An electron in an island with two mirror planes and 10 facets

In nm, the crystal is cut out by z ≥ 0, y ≤ 4, z ≤ 5, x + y ≤ 6 and x + z ≤ 9, with their images under sign changes of x and y. Bound the lowest eigenvalue λ of the continuum −∇² with hard walls, and the confinement energy 38.1λ/m meV for an effective mass of m = 0.2 electron masses.

Bounds are rounded outwards (lower ones down, upper ones up). Gaps, percentages and energies in meV come from the printed bounds.

facet | copies | corners | area | distance from (0, 0, 5/2) | copies×area/distance
z = 0 | 1 | (−2, −4, 0), (2, −4, 0), (6, 0, 0), (2, 4, 0), (−2, 4, 0), (−6, 0, 0) | 64 | 5/2 | 128/5
y = 4 | 2 | (−2, 4, 0), (−2, 4, 5), (2, 4, 5), (2, 4, 0) | 20 | 4 | 10
z = 5 | 1 | (−4, −2, 5), (−2, −4, 5), (2, −4, 5), (4, −2, 5), (4, 2, 5), (2, 4, 5), (−2, 4, 5), (−4, 2, 5) | 56 | 5/2 | 112/5
x + y = 6 | 4 | (6, 0, 0), (2, 4, 0), (2, 4, 5), (4, 2, 5), (6, 0, 3) | 18√2 | 3√2 | 24
x + z = 9 | 2 | (6, 0, 3), (4, 2, 5), (4, −2, 5) | 4√2 | 13√2/4 | 32/13

The volume is 160/3 + 160/3 + 140/3 + 144 + 52/3 = 944/3, and a ball of that volume has a lower level (Faber–Krahn), so λ ≥ 0.5543. A trial state that is constant on scaled copies of the surface gives λ ≤ π²Σ(area/distance)/(3×volume) ≈ π²×84.462/(3×314.67), at most 0.8831.

The section at height z has the area S = 64 for 0 ≤ z ≤ 3 and 46 + 12z − 2z² for 3 ≤ z ≤ 5. By Faber–Krahn in the plane it costs at least V = (2.4048255…)²π/S, so the lowest level of −f″ + Vf is a lower bound. With each slab's least V, integrate −f″ + Vf = 0.678f downwards from f(5) = 0:

down to z | largest S | V ≥ | −f′/f
4.75 | 57.88 | 0.313 | 3.97
4.5 | 59.50 | 0.305 | 1.94
4.25 | 60.88 | 0.298 | 1.24
4 | 62.00 | 0.293 | 0.869
3.75 | 62.88 | 0.288 | 0.632
3.5 | 63.50 | 0.286 | 0.460
3.25 | 63.88 | 0.284 | 0.323
3 | 64.00 | 0.283 | 0.207
2.75 | 64.00 | 0.283 | 0.102
2.5 | 64.00 | 0.283 | 0.0025
2.25 | 64.00 | 0.283 | −0.097
2 | 64.00 | 0.283 | −0.202
1.75 | 64.00 | 0.283 | −0.317
1.5 | 64.00 | 0.283 | −0.453
1.25 | 64.00 | 0.283 | −0.624
1 | 64.00 | 0.283 | −0.858
0.75 | 64.00 | 0.283 | −1.22
0.5 | 64.00 | 0.283 | −1.91
0.25 | 64.00 | 0.283 | −3.88
0 | 64.00 | 0.283 | −180

With no node, λ ≥ 0.678. Among states even under x → −x and y → −y, Liu's Crouzeix–Raviart bound (10662 faces) puts the first two levels above 0.635 and 1.32. Given the second, Lehmann–Goerisch turns each Ritz upper bound into a lower one, here with polynomials on 60 tetrahedra:

degree | functions | lower | upper | gap/upper | time
2 | 75 | 0.676 | 0.714 | 5.3% | 20 ms
3 | 258 | 0.69487 | 0.69579 | 0.13% | 40 ms
4 | 618 | 0.695307 | 0.695404 | 0.014% | 80 ms
6 | 2109 | 0.6953574 | 0.6953658 | 0.0012% | 0.4 s

With 0.6953574 ≤ λ ≤ 0.6953658, the energy is 132.465 to 132.468 meV, of which Faber–Krahn proves 80% and the slices 98%. The lowest level that is odd under x → −x lies in [1.08793, 1.08823], by the same method, so it is 74.783 to 74.843 meV higher. The lowest level that is odd under y → −y lies in [1.22173, 1.22267], by the same method, so it is 100.27 to 100.46 meV higher.